Bose–Hubbard model on the simple cubic lattice at filling 2/3

Each site of the infinite simple cubic lattice holds any number of bosons, n = b†b. A site has 6 neighbours.
H = −Σ_⟨ij⟩ K_ij + Σ u_i, with K_ij = b_i†b_j + h.c. and u = 15n(n − 1).
Bound e, the lowest energy per site at mean density ⟨n⟩ = 2/3.

Bounds and percentage ranges are rounded outwards (lower ends down, upper ends up), and the tail's coefficients down. Gaps and other percentages come from the printed numbers.

Anderson's bound writes H as a sum of overlapping cluster Hamiltonians h, each at least its lowest level. A chemical potential handles the density: replacing u by v = u − 1.79n shifts e by −179/150. Each h conserves N = Σ n, so small N can be diagonalized (levels at or near the minimum are rounded down, to certified floors). For the tail of large N, h is bounded by a sum of one-site floors, since ±K_ij ≤ n_i + n_j.
A bond has h = −K₁₂ + (1/6)(v₁ + v₂). On |1, 1⟩, |2, 0⟩ (symmetrized) it is [−179/300, −2; −2, 1321/300]. For N = 0…2 the lowest levels are 0, −1.2984, −1.2983. For whole n the floor is 2.5n² − 3.7984n ≥ 3n − 4.2984 on each end, so h ≥ 3N − 8.5968, which is at least 0.4032 from N = 3 on. So e ≥ 179/150 + 3 × (−1.2984) ≥ −2.702.

For the star of bonds around a site, let h be 0.52u − 0.47n at the centre, plus the mean of 0.48u − 0.15n − 3K over its 6 neighbours. For N = 0…9 the lowest levels are 0, −1.492, −2.043, −2.371, −2.5325, −2.5327, −2.339, −1.814, −0.186, 1.751. For whole n the floor is 7.8n² − 11.27n ≥ 2n − 5.47 on the centre and 1.2n² − 1.725n ≥ 2n − 2.65 on each of 6 tips, so h ≥ 2N − 21.37, which is at least −1.37 from N = 10 on. The stars add up to H with u replaced by u − 0.62n, so e ≥ 31/75 − 2.5327 ≥ −2.120.

Trial states bound e from above. The best Gutzwiller product of one-site states that was found has probabilities P(0), P(1), … ≈ 0.351, 0.632, 0.017, <0.001, … with |⟨b⟩| = 0.62. From its unrounded amplitudes, on-site energy 0.527 and hopping −2.312 give e ≤ −1.785. Products of clusters of 2 sites, holding 1/6 of the bonds, give −1.801. Those of 4 sites, holding 1/3 of the bonds, give −1.819.

In the table, a cluster's bonds first have equal weights within a class, each with its share of its ends. Then each u, n and bond gets its own weight. The chemical potential is optimized for every entry. Sectors up to the listed N are certified one by one, on symmetric states, which hold the lowest level by Perron–Frobenius. A double star is a bond and every bond that touches it. Gaps from the reweighted bounds to −1.819 are relative to T = 2.34, the size of the hopping energy in the cluster product.
clusters | sites | N ≤ | states in the largest sector | e ≥ (equal) | e ≥ (reweighted) | gap | seconds
bonds | 2 | 24 | 13 | −2.702 | −2.702 | 38% | 0.05
4-rings | 4 | 7 | 20 | −2.340 | −2.340 | 22% | 0.02
two 4-rings on one bond | 6, 6 | 9 | 518 | −2.271 | −2.245 | 18% | 0.4
stars | 7 | 10 | 125 | −2.124 | −2.120 | 13% | 0.1
double stars | 12 | 17 | 26413 | −2.082 | −2.050 | 9.9% | 11

Once averaged over the lattice's symmetries, a state has the same ⟨n⟩, ⟨u⟩ and ⟨K⟩ throughout each class, and reweighting exploits that. The optimum of the equally weighted double stars has these uncertified averages:
part | averages | its best share of the class's u or K
α: 2 sites of degree 6 | ⟨n⟩ = 0.67, ⟨u⟩ = 0.517 | 0.63
β: 10 sites of degree 1 | ⟨n⟩ = 0.67, ⟨u⟩ = 0.474 | 0.37
1 bond α–α | ⟨K⟩ = 0.69 | 0.22
10 bonds α–β | ⟨K⟩ = 0.88 | 0.78
After reweighting, ⟨u⟩ = 0.498 on sites and ⟨K⟩ = 0.85 on bonds. Leaving the weights of n, of u or of the bonds unoptimized gives −2.050, −2.058 or −2.082. With all weights free, also making equivalent sites agree on every P(n) up to n = 4 adds nothing visible. At the reweighted optimum (−2.050) the 12-site cluster has N = 8, and P(n) ≈ 0.350, 0.634, 0.016, <0.001, … on a site of degree 6, against 0.351, 0.632, 0.017, <0.001, … in the cluster product. Thus −2.050 ≤ e ≤ −1.819, and the Gutzwiller bound is too high by 1.4% to 12% of T.

With the hopping scaled by s, using reweighted stars:
s | e ≥ | Gutzwiller e ≤ | its largest |⟨b⟩|
1/4 | −0.427 | −0.357 | 0.50
1/2 | −0.927 | −0.768 | 0.54
3/4 | −1.493 | −1.242 | 0.58
5/4 | −2.802 | −2.396 | 0.66
3/2 | −3.534 | −3.070 | 0.68
2 | −5.115 | −4.562 | 0.72
As e is concave in s, the true hopping energy at s = 1 is at least (−5.115 + 1.819)/1 = −3.296 and at most (−1.819 + 0.427)/0.75 = −1.856.